A one-dimensional mixture of two Bose gases and one Fermi gas with contact repulsion

Spinless particles fill an infinite line, with ħ = 1, total density 1 and pair potentials λc δ(x − x′). We bound the ground-state energy per particle, E, at λ = 0.02, 0.2, 0.5 and 5.

Species | Density | Mass | c with A | c with B | c with C
A (boson) | 0.4 | 1 | 4 | 4 | 1
B (boson) | 0.4 | 1 | 4 | 4 | 1
C (fermion) | 0.2 | 1.25 | 1 | 1 | –

Bounds on E and e(γ) are rounded outwards (lower ones down, upper ones up). Gaps come from the printed numbers.

A Lieb–Liniger gas of density n, inverse mass μ and coupling g has the energy density μn³e(γ)/2, with γ = g/(μn). Here e rises from γ at weak coupling to π²/3, and is enclosed from its integral equation, at the unrounded γ. The lowest state of any symmetry is bosonic, so this is a lower bound for any set of species that share μ and g. Split H into such pieces, where the μ's of those that hold a species add to at most its 1/mass, and the g's of those that hold a pair to at most its λc. The pieces' energies add to a lower bound. Like fermions never meet, so their coupling counts as ∞.

λ | Piece | n | μ | g | γ | e(γ) ≥ | Energy
0.02 | ABC | 1 | 0.067 | 0.02 | 0.299 | 0.2350 | 0.007873
0.02 | AB | 0.8 | 0.933 | 0.06 | 0.0804 | 0.07113 | 0.016989
0.02 | C | 0.2 | 0.733 | ∞ | ∞ | 3.289 | 0.009643
So E ≥ 0.03450.
0.2 | ABC | 1 | 0.27 | 0.2 | 0.741 | 0.50519 | 0.06820
0.2 | AB | 0.8 | 0.73 | 0.6 | 1.03 | 0.65248 | 0.12194
0.2 | C | 0.2 | 0.53 | ∞ | ∞ | 3.2898 | 0.00697
So E ≥ 0.1971.
0.5 | ABC | 1 | 0.3 | 0.5 | 1.67 | 0.9283 | 0.13925
0.5 | AB | 0.8 | 0.697 | 1.5 | 2.69 | 1.267 | 0.22607
0.5 | C | 0.2 | 0.5 | ∞ | ∞ | 3.289 | 0.00658
So E ≥ 0.3719.
5 | ABC | 1 | 0.58 | 5 | 8.62 | 2.202 | 0.6386
5 | AB | 0.8 | 0.415 | 15 | 45.2 | 3.017 | 0.3205
5 | C | 0.2 | 0.22 | ∞ | ∞ | 3.289 | 0.0029
So E ≥ 0.962.

From above, a group of species shares one Lieb–Liniger wavefunction, with μ averaged over its particles and g over its pairs. Groups that overlap are independent, and add the mean field λc n n′ for each two of their species. Separate domains divide the line; n is then the density inside one, and its energy is weighted by its share.

λ | Group | Domain (share) | n | μ | g | γ | e(γ) ≤ | Energy
0.02 | AB | 1 (1) | 0.8 | 1 | 0.08 | 0.100 | 0.087231 | 0.022331
0.02 | C | 1 (1) | 0.2 | 0.8 | ∞ | ∞ | 3.2899 | 0.010528
Mean field adds 0.003200, so E ≤ 0.03606.
0.2 | AB | 1 (1) | 0.8 | 1 | 0.8 | 1.00 | 0.6393 | 0.16366
0.2 | C | 1 (1) | 0.2 | 0.8 | ∞ | ∞ | 3.290 | 0.01053
Mean field adds 0.03200, so E ≤ 0.2062.
0.5 | AB | 1 (1) | 0.8 | 1 | 2 | 2.50 | 1.212 | 0.31027
0.5 | C | 1 (1) | 0.2 | 0.8 | ∞ | ∞ | 3.290 | 0.01053
Mean field adds 0.08000, so E ≤ 0.4008.
5 | A | 1 (0.4) | 1 | 1 | 20 | 20.0 | 2.7243 | 0.5449
5 | B | 2 (0.4) | 1 | 1 | 20 | 20.0 | 2.7243 | 0.5449
5 | C | 3 (0.2) | 1 | 0.8 | ∞ | ∞ | 3.2899 | 0.2632
So E ≤ 1.353.

Method | λ = 0.02 | λ = 0.2 | λ = 0.5 | λ = 5
E ≥, pieces of one species (0.02 s per λ) | 0.02106 | 0.0777 | 0.1237 | 0.205
E ≥, pieces of up to two species (0.06 s) | 0.03285 | 0.1741 | 0.3207 | 0.733
E ≥, pieces of up to three species (0.08 s) | 0.03450 | 0.1971 | 0.3719 | 0.962
E ≤, all independent | 0.03707 | 0.2378 | 0.5238 | 4.206
E ≤, one group | 1.57914 | 1.5792 | 1.5792 | 1.580
E ≤, all apart | 0.08674 | 0.3615 | 0.6177 | 1.353
E ≤, best grouping | 0.03606 | 0.2062 | 0.4008 | 1.353
best gap/upper bound | 4.3% | 4.4% | 7.2% | 29%